A four-state model of the dipole moment μ_z of FCP, bounded by hand

FCP is linear, in the order F–C–P along z. It has F–C = 1.28 Å and C–P = 1.55 Å. Take the Coulomb Hamiltonian Ĥ of 12 electrons (18 more are frozen) in 9 orbitals: 8σ² 2π⁴ 9σ² 3π⁴ of Hartree–Fock (RHF) in cc-pVDZ, and the lowest 3 of the 4 virtual combinations closest to the STO-3G space. A is the dipole moment μ_z, Σqz over all charges q, about the centre of nuclear charge (in D).

Keep only the RHF determinant Φ and the normalized parts 3π² → 4π² of ĤΦ, 3π → 4π of AΦ and 9σ 3π → 4π 10σ of ĤΦ. In that order, rounding defines a finite model. With rows separated by semicolons, the energy above Φ's, in 0.01 Eh, is
H = [0, 24, 0, 12; 24, 95, 4, 14; 0, 4, 57, 0; 12, 14, 0, 122],
and A = 0.339 + 0.1B, with
B = [0, 0, 73, 0; 0, 0, 89, 0; 73, 89, 0, 38; 0, 0, 38, 74].
Enclose ⟨B⟩ in the lowest eigenvector ψ of H, whose eigenvalue is E₀. Bounds are rounded outwards.

The bounds on s² and 2sΔ, and the second proof's energy U, are rounded up before they are used. Widths and the percentage come from the printed numbers.

Without its first row and column, H has Gershgorin discs that start at 95 − 4 − 14 = 77, 57 − 4 = 53 and 122 − 14 = 108. By interlacing, its second eigenvalue is at least β = 53. The discs of B give −200 ≤ B ≤ 200. A trial vector with mean energy U and variance σ² is within an angle of ψ whose sine s obeys s² ≤ σ²/(σ² + (β − U)²). If B has mean b and variance Δ² in it, splitting ψ along and across it gives b − 2sΔ − s²(b + 200) ≤ ⟨B⟩ ≤ b + 2sΔ + s²(200 − b).

Φ itself has U = b = 0, σ² = 24² + 12² = 720 and Δ² = 73² = 5329. So s² ≤ 720/(720 + 53²) ≈ 0.205, 2sΔ ≤ 66.2, and ⟨B⟩ lies in [−108, 108].

First-order perturbation theory gives (1, −24/95, 0/57, −12/122), and 20 times that rounds to v = (20, −5, 0, −2). Then v·v = 429, Hv = (−144, −23, −20, −74) and Bv = (0, 0, 939, −148), so U = −2617/429 ≈ −6.1002, σ² = 27141/429 − U² ≈ 26.053, b = 296/429 ≈ 0.690 and Δ² = 903625/429 − b² ≈ 2106. So s² ≤ 26.053/(26.053 + 59.1²) ≈ 0.00741, 2sΔ ≤ 7.91, and ⟨B⟩ lies in [−9, 11].

Correcting each entry but the first by its residual over H_ii − U gives (20, −5 + 53.5/101.1, 20/63.1, −2 + 86.2/128.1), and 5 times that rounds to v = (100, −22, 2, −7). Then v·v = 10537, Hv = (−612, 220, 26, 38) and Bv = (146, 178, 5076, −442), so U = −66254/10537 ≈ −6.287748, σ² = 425064/10537 − U² ≈ 0.80436, b = 23930/10537 ≈ 2.271 and Δ² = 26014140/10537 − b² ≈ 2464. So s² ≤ 0.80436/(0.80436 + 59.288²) ≈ 0.000229, 2sΔ ≤ 1.51, and ⟨B⟩ lies in [0.7, 3.9].

A second proof needs no gap. If H + λB − L is positive, its mean in ψ gives λ⟨B⟩ ≥ L − E₀ ≥ L − U, with U = −6.2877 from the last v. Each L is just under the lowest eigenvalue of H + λB, found numerically, at the best of 12 round λ of each sign. For λ = 0.02 and L = −6.2773 that matrix is [6.2773, 24, 1.46, 12; 24, 101.2773, 5.78, 14; 1.46, 5.78, 63.2773, 0.76; 12, 14, 0.76, 129.7573]. Eliminating from the last row up, exactly but shown rounded, leaves [5.16754, 22.70528, 1.38971; 22.70528, 99.76679, 5.698; 1.38971, 5.698, 63.27285], then [5.13701, 22.58013; 22.58013, 99.25366], and finally 5.13701 − 22.58013²/99.25366 ≈ 5×10⁻⁵. All pivots are positive, so ⟨B⟩ ≥ (−6.2773 + 6.2877)/0.02 = 0.52.

For λ = −0.02 and L = −6.3451 that matrix is [6.3451, 24, −1.46, 12; 24, 101.3451, 2.22, 14; −1.46, 2.22, 63.3451, −0.76; 12, 14, −0.76, 126.8651]. Eliminating from the last row up, exactly but shown rounded, leaves [5.21004, 22.67576, −1.38811; 22.67576, 99.80015, 2.30387; −1.38811, 2.30387, 63.34055], then [5.17962, 22.72625; 22.72625, 99.71635], and finally 5.17962 − 22.72625²/99.71635 ≈ 0.0001. All pivots are positive, so ⟨B⟩ ≤ (−6.3451 + 6.2877)/(−0.02) = 2.87.

The second proof's interval is 1.4 times narrower than the first proof's best. Together they put ⟨B⟩ in [0.7, 2.87], and this model's ⟨A⟩ in [0.409, 0.626] D. Diagonalization (uncertified) gives E₀ = −6.2961, a second eigenvalue of 56.6 against β = 53, and ⟨B⟩ = 1.696, of whose size the width is 128%. With all ¹A₁ states of these orbitals, ⟨A⟩ would be 0.38; the bounds cover neither the truncation nor the rounding.